Free energy of the Ising antiferromagnet on the stacked kagome lattice with two types of bond

The infinite stacked kagome lattice has sites A, B and C in each cell (x,y,z). With a bare letter meaning cell 0, the bonds of type 1 are the translates of A–A(0,0,1), A–B, A–C, B–B(0,0,1), B–C and C–C(0,0,1); those of type 2 are the translates of A–B(−1,0,0), A–C(0,−1,0) and B–C(1,−1,0). Each site has a spin + or −, and δᵢⱼ is 1 for equal spins and 0 otherwise. The Boltzmann weight has a factor (2/3)^δᵢⱼ for each bond of type 1 and (3/5)^δᵢⱼ for each bond of type 2. Up to a shift of the energy's zero, that is H = −ΣJσᵢσⱼ with βJ₁ = −0.203 and βJ₂ = −0.255. Z sums these weights on a box of N sites with free boundaries. Bound p = lim (ln Z)/N, which is −βf per site.

Bounds are rounded outwards (lower ones down, upper ones up). Gaps and percentages come from the printed numbers.

The best product state found is uniform. By Gibbs–Bogoliubov, p is at least any state's entropy plus its mean log weight, here ln 2 + ln(2/3) + (1/2) ln(3/5), so p ≥ 0.0322.

Order the sites by z, then y, then x, then letter, and write the weight as a product of one factor W per site, which depends on that site and on a few earlier ones, its shield. Summing over the last site turns its W into a number R(shield), and so on backwards, so each site multiplies Z by between min R and max R. Moving a positive factor from some sites in one W to their translates in another leaves p unchanged, and can make R more even. Each site is numbered 0, and its shield 1, 2, … is the first k of its list.
A: B(−1,0,0), C(0,−1,0), A(0,0,−1), C(1,−1,0), C(0,0,−1), B(0,0,−1), A(0,1,−1), B(−1,1,−1), A(1,0,−1), C(−1,0,0), C(2,−1,0), B(0,1,−1)
B: A, C(1,−1,0), B(0,0,−1), A(1,0,−1), C(0,0,−1), C(2,−1,0), A(0,1,−1), B(−1,1,−1), C(1,0,−1), B(1,0,−1), B(0,1,−1), C(−1,0,0)
C: B, A, C(0,0,−1), A(0,1,−1), B(−1,1,−1), C(−1,0,0), C(0,1,−1), B(0,1,−1), C(−1,1,−1), A(−1,1,−1), B(−1,2,−1), A(−1,2,−1)
Shield states are listed up to reversing all spins.

With nothing moved, only the sites that interact with site 0 matter.
A: W = (2/3)^δ₀₃ · (3/5)^(δ₀₁ + δ₀₂), so R(+++) = 6/25 + 1 = 31/25, R(++−) = 9/25 + 2/3 = 77/75, R(+−+) = R(+−−) = 2/5 + 3/5 = 1.
B: W = (2/3)^(δ₀₁ + δ₀₃) · (3/5)^δ₀₂, so R(+++) = 4/15 + 1 = 19/15, R(++−) = R(+−−) = 2/5 + 2/3 = 16/15, R(+−+) = 4/9 + 3/5 = 47/45.
C: W = (2/3)^(δ₀₁ + δ₀₂ + δ₀₃), so R(+++) = 8/27 + 1 = 35/27, R(++−) = R(+−+) = R(+−−) = 4/9 + 2/3 = 10/9.
Hence 1 × 47/45 × 10/9 ≤ e^(3p) ≤ 31/25 × 19/15 × 35/27, and 0.049 ≤ p ≤ 0.238.

At k = 3, move factors from 1,2 of A to 0,2 of B.
A: W = (2/3)^δ₀₃ · (3/5)^(δ₀₁ + δ₀₂) · (4/5)^δ₁₂, so R(+++) = 24/125 + 4/5 = 124/125, R(++−) = 36/125 + 8/15 = 308/375, R(+−+) = R(+−−) = 2/5 + 3/5 = 1.
B: W = (2/3)^(δ₀₁ + δ₀₃) · (3/5)^δ₀₂ · (5/4)^δ₀₂, so R(+++) = 1/3 + 1 = 4/3, R(++−) = R(+−−) = 1/2 + 2/3 = 7/6, R(+−+) = 4/9 + 3/4 = 43/36.
C: W = (2/3)^(δ₀₁ + δ₀₂ + δ₀₃), so R(+++) = 8/27 + 1 = 35/27, R(++−) = R(+−+) = R(+−−) = 4/9 + 2/3 = 10/9.
Hence 308/375 × 7/6 × 10/9 ≤ e^(3p) ≤ 1 × 4/3 × 35/27, and 0.020 ≤ p ≤ 0.183.

At k = 4, move factors from 1,2 of A to 0,2 of B; 1,3 of A to 0,4 of B; 2,3 of A to 0,4 of C; 2,4 of B to 0,4 of C and 1,2 of C to 0,1 of B.
A: W = (2/3)^δ₀₃ · (3/5)^(δ₀₁ + δ₀₂) · (8/9)^δ₁₂ · (10/11)^(δ₁₃ + δ₂₃), so R(++++) = R(+++−) = 64/363 + 800/1089 = 992/1089, R(++−+) = R(++−−) = 8/25 + 16/27 = 616/675, and otherwise R = 10/11.
B: W = (2/3)^(δ₀₁ + δ₀₃) · (3/5)^δ₀₂ · (9/8)^δ₀₂ · (11/10)^δ₀₄ · (20/19)^δ₂₄ · (7/6)^δ₀₁, so R(++++) = 0.405 + 1.053 = 1.458, R(+++−) = 1.450, R(++−+) = 1.310, R(++−−) = 1.258, R(+−++) = 0.570 + 0.675 = 1.245, R(+−+−) = 1.327, R(+−−+) = 1.306, R(+−−−) = 1.340.
C: W = (2/3)^(δ₀₁ + δ₀₂ + δ₀₃) · (11/10)^δ₀₄ · (19/20)^δ₀₄ · (6/7)^δ₁₂, so R(++++) = 0.2654 + 0.8571 ≈ 1.123, R(+++−) = 0.254 + 0.896 = 1.150, R(++−+) = 0.3981 + 0.5714 = 0.9695, R(++−−) = 0.3810 + 0.5971 = 0.9781, R(+−++) = R(+−−−) = 0.464 + 0.667 = 1.131, R(+−+−) = R(+−−+) = 0.444 + 0.697 = 1.141.
Hence, rounding outwards, 10/11 × 1.245 × 0.9695 ≤ e^(3p) ≤ 616/675 × 1.458 × 1.150, and 0.030 ≤ p ≤ 0.142.

At k = 5, move factors from 1,2 of A to 0,2 of B; 1,3 of A to 0,4 of B; 2,3 of A to 0,4 of C; 1,5 of B to 0,5 of A; 2,3 of C to 0,5 of A; 1,2 of C to 0,1 of B and 1,3 of C to 0,5 of B.
A: W = (2/3)^δ₀₃ · (3/5)^(δ₀₁ + δ₀₂) · (8/9)^δ₁₂ · (10/11)^(δ₁₃ + δ₂₃) · (19/20)^δ₀₅ · (18/17)^δ₀₅, so R(+++++) = R(+++−+) = 0.17735 + 0.73462 ≈ 0.9120, R(++++−) = R(+++−−) = 0.1763 + 0.7389 = 0.9152, R(++−++) = R(++−−+) = 0.3219 + 0.5926 = 0.9145, R(++−+−) = R(++−−−) = 0.3200 + 0.5961 = 0.9161, R(+−++−) = R(+−+−−) = R(+−−++) = R(+−−−+) = 0.3636 + 0.5487 = 0.9123, and otherwise R = 0.9112.
B: W = (2/3)^(δ₀₁ + δ₀₃) · (3/5)^δ₀₂ · (9/8)^δ₀₂ · (11/10)^δ₀₄ · (20/19)^δ₁₅ · (12/11)^(δ₀₁ + δ₀₅), so R(+++++) = 1.466, R(++++−) = 1.451, R(+++−+) = 0.376 + 1.158 = 1.534, R(+++−−) = 1.527, R(++−++) = 1.322, R(++−+−) = R(+−−−−) = 0.540 + 0.727 = 1.267, R(++−−+) = 1.336, R(++−−−) = R(+−−+−) = 1.291, R(+−+++) = 1.323, R(+−++−) = 1.270, R(+−+−+) = 1.338, R(+−+−−) = 1.295, R(+−−++) = 1.392, R(+−−−+) = 1.356.
C: W = (2/3)^(δ₀₁ + δ₀₂ + δ₀₃) · (11/10)^δ₀₄ · (17/18)^δ₂₃ · (11/12)^(δ₁₂ + δ₁₃), so R(+++++) = R(++++−) = 0.2587 + 0.7936 ≈ 1.052, R(+++−+) = R(+++−−) = 0.235 + 0.873 = 1.108, R(++−−+) = R(++−−−) = R(+−+−+) = R(+−+−−) = 0.4074 + 0.6722 ≈ 1.080, R(+−−++) = R(+−−+−) = 0.6926 + 0.4198 ≈ 1.112, R(+−−−+) = R(+−−−−) = 0.6296 + 0.4617 ≈ 1.091, and otherwise R = 1.059.
Hence, rounding outwards, 0.9112 × 1.267 × 1.052 ≤ e^(3p) ≤ 0.9161 × 1.534 × 1.113, and 0.064 ≤ p ≤ 0.150.

Next, arbitrary moved factors are optimized for each side separately, the lower one by a local search. The upper bound is then the Markov entropy decomposition, which replaces the entropy per site by that of a site given its shield. Gaps are relative to Δ = p − 0.0323, the gain over uniformly random states, which is 0.0673 at the midpoint of the best bounds.
k | shield states | p ≥ | p ≤ | gap/Δ | time
3 | 12 | 0.054 | 0.144 | 134% | 0.1 s
4 | 24 | 0.069 | 0.128 | 88% | 0.1 s
5 | 48 | 0.080 | 0.116 | 53% | 0.1 s
6 | 96 | 0.086 | 0.111 | 37% | 0.2 s
8 | 384 | 0.090 | 0.108 | 27% | 0.3 s
10 | 1,536 | 0.0957 | 0.1035 | 12% | 0.7 s
12 | 6,144 | 0.0958 | 0.1034 | 11% | 6 s

The Bethe approximation, 0.1054, lies 3.0% of Δ above the best upper bound. At k = 8, the upper bound is 0.238 with nothing moved, no better with one-site factors and 0.108 with pairs, as with all factors.

The local distribution that attains the k = 12 upper bound has, uncertified, ⟨δᵢⱼ⟩ = 0.393 on type 1 and ⟨δᵢⱼ⟩ = 0.395 on type 2, against 0.500 and 0.500 in the product state. With the weight (3/5)^(δᵢⱼ) changed to w^(δᵢⱼ), w = 12/25 gives p ≤ 0.0179 and w = 3/4 gives p ≤ 0.1950. As p is convex in ln w, with slope ⟨δᵢⱼ⟩ on type 2, chords to p ≥ 0.0958 prove 0.349 ≤ ⟨δᵢⱼ⟩ ≤ 0.445, averaged over bonds of type 2.